Eight quantum particles joined as a tree with three leaves: bounds from springs

Eight distinguishable particles of mass 1 move in the three-dimensional continuum at zero total momentum. They are bonded along 12, 13, 25, 27, 34, 56, 78, and H = Σpᵢ²/2mᵢ + Σ_bonds v(r), with ħ = 1. Bound the ground-state energy E for v = ln r and v = r⁴.

Bounds are rounded outwards (lower ones down, upper ones up), and the constants in their formulas in the safe direction. Percentages come from the printed numbers.

If the kinetic energy is at least Σap², with each p conjugate to its bond, then E is at least the sum of the lowest levels e(a) of ap² + v. The naive split divides each particle's 1/2m equally among its bonds. Any springs kr²/2 on the bonds give a split that wastes nothing: if their ground state has ⟨r²⟩ = (3/2)D on a bond, then a = kD²/2 and p = Σₗ⟨rₗ·r⟩pₗ/⟨r²⟩ (optimized Hall–Post). In the tables D, a and e are rounded down in turn, and sums count each bond of a row. For k = 1 the normal modes' z = ω² solve (z − 2)(z² − 3z + 1)(z⁴ − 9z³ + 25z² − 22z + 4) = 0, and are 0.243, 0.382, 1.18, 2, 2.62, 3.14, 4.44, so Σω = ΣD ≈ 9.11.
bonds | naive a | D | a
12 | 1/4 + 1/6 = 5/12 | 1.24282 | 0.77230
13 | 1/4 + 1/4 = 1/2 | 1.28940 | 0.83127
25, 27 | 1/6 + 1/4 = 5/12 | 1.25413 | 0.78642
34 | 1/4 + 1/2 = 3/4 | 1.35759 | 0.92152
56, 78 | 1/4 + 1/2 = 3/4 | 1.35501 | 0.91802

For v = ln r, scaling gives e(a) ≥ 1.04433 + (ln a)/2. The best springs obey k ∝ 1/D, solved by iteration (0.06 s) and rounded.
bond | naive e | e at k = 1 | tuned k | D | a | e
12 | 0.6065 | 0.91513 | 1 | 1.24709 | 0.77761 | 0.91856
13 | 0.6977 | 0.95192 | 0.94 | 1.33039 | 0.83187 | 0.95229
25 (×2) | 0.6065 | 0.92419 | 0.98 | 1.27117 | 0.79177 | 0.92758
34 | 0.9004 | 1.00346 | 0.85 | 1.46863 | 0.91667 | 1.00082
56 (×2) | 0.9004 | 1.00156 | 0.85 | 1.46420 | 0.91114 | 0.99780
Summing over bonds gives E ≥ 5.2184 (naive), 6.72201 (k = 1) and 6.72243 (tuned k). Parabolas α + 0.286 kr²/2 that touch v lie above it, so envelope theory gives Σα + (3/2)Σω ≤ 1.1761 + 13.0900 × √0.286, and E ≤ 8.1765. A Gaussian with variances sD has ⟨H⟩ ≤ 3.2725/s + 3.5 ln s + 3.6203, so E ≤ 6.8851 at s = 0.935. Write it as exp(−ρ²/4s). Any function of this hyperradius ρ sees at most −0.62334∇² + 7 ln ρ − 6.8662 in 21 dimensions, the operator that reproduces those terms, so E ≤ 6.8574. On a tree, a product of two-body ground states has no cross terms, so E ≤ 7 e(1) ≤ 7.3104, as e(1) ≤ 1.04434.
Thus 6.72243 ≤ E ≤ 6.8574. Relative to ⟨T⟩ = 3.5, the three splits fall short by 47%, 3.9% and 3.9%, and the envelope misses by 38%. Tuning the springs closes under 1% of the gap left at k = 1.

For v = r⁴, scaling gives e(a) ≥ 3.79967 a^(2/3). The best springs obey k ∝ D, solved by iteration (0.06 s) and rounded.
bond | naive e | e at k = 1 | tuned k | D | a | e
12 | 2.119 | 3.1984 | 0.94 | 1.27972 | 0.76971 | 3.1912
13 | 2.393 | 3.3592 | 0.97 | 1.30956 | 0.83174 | 3.3605
25 (×2) | 2.119 | 3.2372 | 0.95 | 1.28518 | 0.78455 | 3.2321
34 | 3.136 | 3.5981 | 1 | 1.35868 | 0.92300 | 3.6020
56 (×2) | 3.136 | 3.5890 | 1 | 1.35678 | 0.92042 | 3.5953
Summing over bonds gives E ≥ 18.158 (naive), 23.8081 (k = 1) and 23.8085 (tuned k). Parabolas α + 4.04 kr²/2 that touch v lie below it, so envelope theory gives Σα + (3/2)Σω ≥ −6.763 + 13.480 × √4.04, and E ≥ 20.331. A Gaussian with variances sD has ⟨H⟩ ≤ 3.3703/s + 182.76 s², so E ≤ 24.109 at s = 0.21. Functions of its hyperradius see at most −0.64197∇² + 0.37839 ρ⁴ in 21 dimensions, so E ≤ 24.040. On a tree, a product of two-body ground states has no cross terms, so E ≤ 7 e(1) ≤ 26.598, as e(1) ≤ 3.79968.
Thus 23.8085 ≤ E ≤ 24.040. Relative to the best upper bound, the three splits fall short by 24%, 0.96% and 0.96%, and the envelope misses by 15%. Tuning the springs closes under 1% of the gap left at k = 1.